Casimir bounds for spins 5/2 on a triangulated polyhedron with 10 vertices

All 10 sites have spin s = 5/2. H = Σ J Sᵢ·Sⱼ over 24 bonds:
J = 1 on the path 1–2–…–10, 1–5, 1–7, 1–8, 2–4, 2–5, 2–8, 3–8, 3–9, 4–6, 4–9, 5–7, 6–9, 6–10, 7–10, 8–10
Bound E₀, the lowest of its 6.0×10⁷ energies, by splitting H into solvable pieces.

Bounds are rounded outwards (lower ones down, upper ones up). Gaps, the slack and its shares come from the printed numbers.

If H is a sum of pieces, E₀ is at least the sum of their lowest eigenvalues. S(A) sums the spins on the sites A, so S(A)² = Σ s(s+1) + 2Σ Sᵢ·Sⱼ. Two such spins of sizes a and b, coupled to c (written a ⊗ b → c), have S(A)·S(B) = [c(c+1) − a(a+1) − b(b+1)]/2. Images are under the 6 symmetries generated by (1 3)(4 5)(7 9) and (1 10)(2 9)(5 6).

Minimizing each bond, E₀ ≥ −24×(5/2)×(5/2 + 1) = −210. That would need S₈·S(1,2,3,7,9,10) = −6×8.75 = −52.5, below its minimum −40.

A star is a site with some of its neighbours. A linear program shares the couplings among stars:
  0.5 S₈·S(1,2,3,7,9,10) ≥ −0.5×(5/2)×(15 + 1) = −20
  0.5 S₂·S(1,3,4,5,8) ≥ −0.5×(5/2)×(25/2 + 1) = −16.875; likewise S₇·S(1,5,6,8,10) and S₉·S(3,4,6,8,10)
  0.5 S₄·S(2,3,5,6,9) ≥ −0.5×(5/2)×(25/2 + 1) = −16.875; likewise S₅·S(1,2,4,6,7) and S₆·S(4,5,7,9,10)
  0.5 S₁·S(2,5,7,8) ≥ −0.5×(5/2)×(10 + 1) = −13.75; likewise S₃·S(2,4,8,9) and S₁₀·S(6,7,8,9)
Pairs in several pieces get their full J: 2×0.5 = 1 on 1–2, 1–5, 1–8, 2–4, 2–8, 4–5 (and pairs equivalent by symmetry). So E₀ ≥ −20 − 3×16.875 − 3×16.875 − 3×13.75 = −162.5. No weights do better: ⟨Sᵢ·Sⱼ⟩ = −85/12 on 1–2, 1–7, 1–8, 2–3, 3–8, 3–9, 4–5, 4–6, 5–6, 7–10, 8–10, 9–10; −6.25 on 1–5, 2–8, 3–4, 6–10, 7–8, 8–9; −20/3 on 2–4, 2–5, 4–9, 5–7, 6–7, 6–9 obeys all such inequalities at this energy. But it makes S(4,5,6)² = 26.25 + 2×(−3×85/12) = −16.25, below its minimum 0.75.

Adding triangles:
  0.25 S(1,2,5)² ≥ 0.25×(1/2)×(3/2) = 0.1875; likewise S(1,5,7)², S(2,3,4)², S(3,4,9)², S(6,7,10)² and S(6,9,10)²
  0.25 S(1,2,8)² ≥ 0.25×(1/2)×(3/2) = 0.1875; likewise S(1,7,8)², S(2,3,8)², S(3,8,9)², S(7,8,10)² and S(8,9,10)²
  0.25 S(2,4,5)² ≥ 0.25×(1/2)×(3/2) = 0.1875; likewise S(4,6,9)² and S(5,6,7)²
  0.25 S(4,5,6)² ≥ 0.25×(1/2)×(3/2) = 0.1875
Pairs in several pieces get their full J: 2×0.5 = 1 on 1–2, 1–5, 1–8, 2–4, 2–8, 4–5 (and pairs equivalent by symmetry). Subtract the squares' s(s+1) terms, 12×8.75 = 105. So E₀ ≥ 6×0.1875 + 6×0.1875 + 3×0.1875 + 0.1875 − 105 = −102. Bicliques such as S(2,7)·S(1,5,8) gain nothing.

S(A)², S(B)² and S(A)·S(B) commute, so mixed pieces are solvable too, bonded or not:
  (67/100) S₈·S(1,2,3,7,9,10) + (4/25) S(1,2,3,7,9,10)² is least at 5/2 ⊗ 5 → 5/2: (67/100)×(−15) + (4/25)×30 = −21/4
  −(8/25) S₁·S(3,4,6,9,10) + (1/8) S(3,4,6,9,10)² is least at 5/2 ⊗ 5/2 → 5: −(8/25)×(25/4) + (1/8)×(35/4) = −29/32 [3 images]
  (33/100) S₂·S(1,3,4,5,8) + (3/50) S(1,3,4,5,8)² is least at 5/2 ⊗ 13/2 → 4: (33/100)×(−75/4) + (3/50)×(195/4) = −261/80 [3 images]
  (21/100) S₄·S(2,3,5,6,9) + (1/20) S(2,3,5,6,9)² is least at 5/2 ⊗ 9/2 → 2: (21/100)×(−55/4) + (1/20)×(99/4) = −33/20 [3 images]
  −(3/100) S(1,3)·S(6,10) + (1/200) S(1,3)² + (1/40) S(6,10)² is least at 5 ⊗ 3 → 8: −(3/100)×15 + (1/200)×30 + (1/40)×12 = 0 [3 images]
  −(3/25) S(1,8)·S(4,6) + (9/200) S(1,8)² + (11/200) S(4,6)² is least at 5 ⊗ 5 → 10: −(3/25)×25 + (9/200)×30 + (11/200)×30 = 0 [3 images]
  −(1/5) S₂·S(6,7,9) + (11/200) S(6,7,9)² is least at 5/2 ⊗ 9/2 → 7: −(1/5)×(45/4) + (11/200)×(99/4) = −711/800 [3 images]
  −(13/100) S₂·S₇ ≥ −(13/100)×(5/2)×(5/2) = −13/16; likewise S₂·S₉ and S₇·S₉
Pairs in several pieces get their full J: 33/100 + 8/25 + 1/4 + 1/10 = 1 on 1–2; 8/25 + 1/4 + 3/25 + 1/100 − 2×3/100 − 2×8/25 = 0 on 1–3; 1/4 + 3/25 + 1/10 − 3/100 − 3/25 − 8/25 = 0 on 1–4; 2×1/4 + 21/100 + 2×3/25 + 1/20 = 1 on 1–5; 67/100 + 2×3/25 + 9/100 = 1 on 1–8; 8/25 − 8/25 = 0 on 1–9; 33/100 + 1/4 + 21/100 + 11/100 + 1/10 = 1 on 2–4; 2×1/10 − 1/5 = 0 on 2–6; 8/25 + 11/100 + 1/10 − 13/100 − 2×1/5 = 0 on 2–7; 67/100 + 33/100 = 1 on 2–8; 1/4 + 2×21/100 + 3/25 + 11/100 + 1/10 = 1 on 4–5; 2×3/25 − 2×3/25 = 0 on 4–8 (and pairs equivalent by symmetry). Subtract the squares' s(s+1) terms, (144/25)×(35/4) = 252/5. So E₀ ≥ −21/4 − 3×29/32 − 3×261/80 − 3×33/20 − 3×711/800 − 3×13/16 − 252/5 = −7821/100.

Any state's mean energy bounds E₀ from above. A collinear state with 3, 5, 6, 8 down frustrates 1–2, 1–7, 2–4, 3–8, 4–9, 5–6, 7–10, 9–10 and gives −16×6.25 + 8×6.25 = −50. In a coupled state Sᵢ acts as gᵢS(A) (projection theorem), with g = 1 at first. Joining A to B adds the energy K times the product S(A)·S(B), where K = Σ J gᵢgⱼ over the bonds between them:
  Align S(1,10) to 5: g = 1/2.
  Align S(2,9) to 5: g = 1/2.
  Align S(5,6) to 5: g = 1/2, inner bonds 1×6.25 = 6.25.
  S(2,9) with S₃, 5 ⊗ 5/2 → 5/2: product (8.75 − 30 − 8.75)/2 = −15, K = 2×1×(1/2) = 1, energy −15; g scales by (30 − 15)/8.75 = 12/7 and −5/7.
  S(2,3,9) with S₇, 5/2 ⊗ 5/2 → 5: product (30 − 8.75 − 8.75)/2 = 6.25, K = 0, energy 0; g scales by 1/2 and 1/2.
  S(1,10) with S(2,3,7,9), 5 ⊗ 5 → 6: product (42 − 30 − 30)/2 = −9, K = 2×1×(3/7)×(1/2) + 2×1×(1/2)×(1/2) = 13/14, energy −117/14; g scales by 1/2 and 1/2.
  S(1,2,3,7,9,10) with S₈, 6 ⊗ 5/2 → 7/2: product (15.75 − 42 − 8.75)/2 = −17.5, K = 3×1×(1/4) + 2×1×(3/14) + 1×(−5/28) = 1, energy −17.5; g scales by (42 − 17.5)/15.75 = 14/9 and −5/9.
  S(1,2,3,7,8,9,10) with S₄, 7/2 ⊗ 5/2 → 6: product (42 − 15.75 − 8.75)/2 = 8.75, K = 2×1×(1/3) + 1×(−5/18) = 7/18, energy 245/72; g scales by (15.75 + 8.75)/42 = 7/12 and 5/12.
  S(1,2,3,4,7,8,9,10) with S(5,6), 6 ⊗ 5 → 1: product (2 − 42 − 30)/2 = −35, K = 4×1×(49/216)×(1/2) + 2×1×(7/36)×(1/2) + 2×1×(5/12)×(1/2) = 115/108, energy −4025/108.
So E₀ ≤ 6.25 − 15 − 117/14 − 17.5 + 245/72 − 4025/108 < −68.472, with S = 1.

method | certified E₀ | relative gap to −73.330
24 bonds | ≥ −210.000 | 186%
+ 246 stars | ≥ −162.500 | 122%
+ 16 triangles | ≥ −102.000 | 39%
+ 33 bicliques | ≥ −102.000 | 39%
22 pieces as above | ≥ −78.210 | 6.7%
best mixed pieces found (0.3 s) | ≥ −77.909 | 6.2%
SDP, ⟨O†O⟩ ≥ 0 for O linear in the spins (12 moments, <0.1 s) | ≥ −87.006 | 19%
SDP, O quadratic (216 moments, 0.1 s) | ≥ −75.437 | 2.9%
collinear | ≤ −50.000 | 32%
coupled | ≤ −68.472 | 6.6%
matrix-product state (80 multiplets kept, S = 1, 7 s) | ≤ −73.330 | 0

Uncertified ⟨Sᵢ·Sⱼ⟩, averaged over images, in the matrix-product state (coupled state in brackets): −4.23 (−3.89) on 1–2, −2.99 (−3.46) on 1–5, −2.03 (−1.88) on 1–8, −2.75 (−1.49) on 2–4, −3.07 (−3.96) on 2–8, −2.39 (−2.78) on 4–5. The last split's slack, −73.33 + 78.21 = 4.88, divides among its pieces by how far their means in that state (from unrounded correlations) exceed their minima:
piece | mean | minimum | share with images
−0.32 S₁·S(3,4,6,9,10) + 0.125 S(3,4,6,9,10)² | −0.52 | −29/32 | 24%
−0.12 S(1,8)·S(4,6) + 0.045 S(1,8)² + 0.055 S(4,6)² | 0.363 | 0 | 22%
−0.2 S₂·S(6,7,9) + 0.055 S(6,7,9)² | −0.62 | −711/800 | 17%
0.21 S₄·S(2,3,5,6,9) + 0.05 S(2,3,5,6,9)² | −1.474 | −1.65 | 11%
0.33 S₂·S(1,3,4,5,8) + 0.06 S(1,3,4,5,8)² | −3.11 | −3.2625 | 9%
0.67 S₈·S(1,2,3,7,9,10) + 0.16 S(1,2,3,7,9,10)² | −4.88 | −5.25 | 8%
−0.03 S(1,3)·S(6,10) + 0.005 S(1,3)² + 0.025 S(6,10)² | 0.077 | 0 | 5%
−0.13 S₂·S₇ | −0.738 | −0.8125 | 5%
Rounding makes the shares total 101%.